Ground-space overlaps and the gap of a qutrit chain with a matrix-product ground state

On an infinite chain with the states |0⟩, |1⟩, |2⟩, Ω has amplitudes ⋯A(s₁)A(s₂)⋯, where
A(0) = [[1,2], [2,2]]
A(1) = [[1,−1], [2,−2]]
A(2) = [[2,−1], [−1,−1]]
In H = Σhᵢ, each h projects 2 adjacent sites on the kernel of their density matrix in Ω. Bound the bulk gap Δ.

All bounds are rounded outwards (lower ones down, upper ones up). Percentages come from the printed bounds.

The entries of A(s₁)A(s₂) give the 2-site states that occur in Ω:
(1,1): 5|00⟩ + 5|01⟩ − |10⟩ − |11⟩ + 3|12⟩ + 5|22⟩
(1,2): 6|00⟩ − 5|01⟩ − 3|02⟩ + |11⟩ + 2|20⟩ − |22⟩
(2,1): 6|00⟩ + 6|01⟩ + 2|02⟩ − 2|10⟩ − 2|11⟩ + 6|12⟩ − 3|20⟩ − 3|21⟩ − |22⟩
(2,2): 8|00⟩ − 6|01⟩ − 4|02⟩ + 2|11⟩ − 4|20⟩ + 3|21⟩ + 2|22⟩
They span 4 of 9 dimensions. Products of length 2 span all 2×2 matrices and 3 sites have exactly 4 zero-energy states. So on any longer stretch those differ only by their end indices, and Ω is the infinite chain's only one.

Lower bounds. Let εₘ be the least nonzero level of m consecutive terms with open ends. Terms more than 1 apart commute, so their products are ≥ 0, and ‖h‖ ≤ 1. Squaring the block and adding its translates, as Knabe did, then gives Δ ≥ (mεₘ − 1)/(m − 1), which no length below makes positive. A semidefinite program also finds a γ for which H² − γH splits into positive m-term pieces and positive distant products, so Δ ≥ γ.
m | largest matrix | εₘ ≥ | unknowns in the program | γ | seconds
2 | 27 | 0.0960 | 15 | fails (≈ −0.031) | 0.01
3 | 81 | 0.1043 | 276 | 0.204 | 0.1
4 | 243 | 0.1073 | 3003 | 0.2156 | 8
5 | 729 | 0.1083 | – | not run | 0.5

The transfer map E(X) = ΣA(s)XA(s)ᵀ is [[6,−1,−1,6], [2,−2,3,7], [2,3,−2,7], [9,1,1,9]] on X₁₁,X₁₂,X₂₁,X₂₂. From (x + 5)(x − 15)(x² − x − 10) = 0 its top eigenvalue is λ = 15, with left eigenvector L = diag(1, 1) and right R = [[14,15], [15,26]]. The next in modulus is −5, so the correlation length is 0.910.

Inner products of n-site ground states are entries of Eⁿ:
E²: [[86,−1,−1,76], [77,18,−7,82], [77,−7,18,82], [139,1,1,149]]
E³: [[1196,−11,−11,1186], [1222,−52,73,1277], [1222,73,−52,1277], [2179,11,11,2189]]
E⁴: [[17806,−21,−21,17696], [18867,378,−247,18972], [18867,−247,378,18972], [32819,21,21,32929]]
They fix δ = ‖G_XY G_YZ − G_XYZ‖, where G projects on the zero-energy states of adjacent stretches X, Y, Z. Following Fannes, Nachtergaele and Werner, cover the chain by blocks XY of m terms, s = |X| = |Z| sites apart. Each is at least εₘ(1 − G), and those projectors add up to an operator with gap at least 1 − 2δ. Averaging over the s placements gives Δ ≥ (s/m)εₘ(1 − 2δ):
2+1+2 sites: δ ≤ 0.655, no bound
2+2+2 sites: δ ≤ 0.159, Δ ≥ (2/3)·0.1043·0.682 ≥ 0.0474
3+2+3 sites: δ ≤ 0.157, Δ ≥ (3/4)·0.1073·0.686 ≥ 0.0552
3+3+3 sites: δ ≤ 0.062, Δ ≥ (3/5)·0.1083·0.876 ≥ 0.0569
Nachtergaele's martingale method instead sorts an excitation by the leftmost site Z at which it leaves the ground space. If YZ has n sites and m terms, X is infinite and δ√n < 1, then Δ ≥ εₘ(1 − δ√n)²/m:
∞+2+1 sites: δ ≤ 0.159, δ√3 ≤ 0.276, Δ ≥ 0.0960·0.724²/2 ≥ 0.0251
∞+3+1 sites: δ ≤ 0.0591, δ√4 ≤ 0.119, Δ ≥ 0.1043·0.881²/3 ≥ 0.0269
∞+4+1 sites: δ ≤ 0.0192, δ√5 ≤ 0.043, Δ ≥ 0.1073·0.957²/4 ≥ 0.0245
∞+5+1 sites: δ ≤ 0.00658, δ√6 ≤ 0.017, Δ ≥ 0.1083·0.983²/5 ≥ 0.0209

One site has density matrix [[458,−71,−119], [−71,50,33], [−119,33,92]]/600. A single mode Σₓe^(ikx)(Oₓ − ⟨O⟩)Ω is orthogonal to Ω, so Δ is at most its energy f/S, where f and S are the Fourier sums over all x of ⟨O₀†HOₓ⟩ and of the connected Cₓ = ⟨O₀†Oₓ⟩. Cₓ and S come from unrounded values:
O | ⟨O⟩ | C₀, C₁, C₂ | f | k | S | Δ ≤
|0⟩⟨0| | 229/300 | 0.181, 0.0611, −7/6000 | 0.17029 + 0.11916 cos k | 2π/3 | 0.12577 | 0.881
|0⟩⟨1| | −71/600 | 0.0693, −0.0121, 0.00572 | 0.06443 − 0.003860 cos k | π | 0.1093 | 0.625
|0⟩⟨2| | −119/600 | 0.114, −0.0131, 0.0153 | 0.107 − 0.00850 cos k | π | 0.182 | 0.635
|1⟩⟨0| | −71/600 | 0.749, −0.0121, 0.00572 | 0.9508 + 0.1718 cos k | π | 0.7893 | 0.987
|1⟩⟨1| | 1/12 | 11/144, −1/720, −31/10800 | 0.0828 + 0.00685 cos k | 2π/3 | 0.0803 | 0.989
|1⟩⟨2| | 11/200 | 0.150, −41/40000, 0.000108 | 0.223 + 0.0349 cos k | π | 0.153 | 1.23
|2⟩⟨0| | −119/600 | 0.724, −0.0131, 0.0153 | 0.600 + 0.0584 cos k | π | 0.792 | 0.684
|2⟩⟨1| | 11/200 | 0.0803, −41/40000, 0.000108 | 0.08401 − 0.005937 cos k | 0 | 0.07825 | 0.998
|2⟩⟨2| | 23/150 | 0.130, 0.00804, 31/13500 | 0.11936 + 0.00016550 cos k | 0 | 0.15188 | 0.787
Optimizing a plane wave of one tensor that replaces the A's on 1, 2, 3, 4, 5 sites (8, 24, 72, 216, 648 parameters, 2 s) gives Δ ≤ 0.231, 0.2183, 0.2173, 0.2172, 0.2172 at k = π.

So 0.2156 ≤ Δ ≤ 0.2172, a width of 0.74% of the upper bound. Overlapping blocks reach 26% of the upper bound, and the martingale method 12%.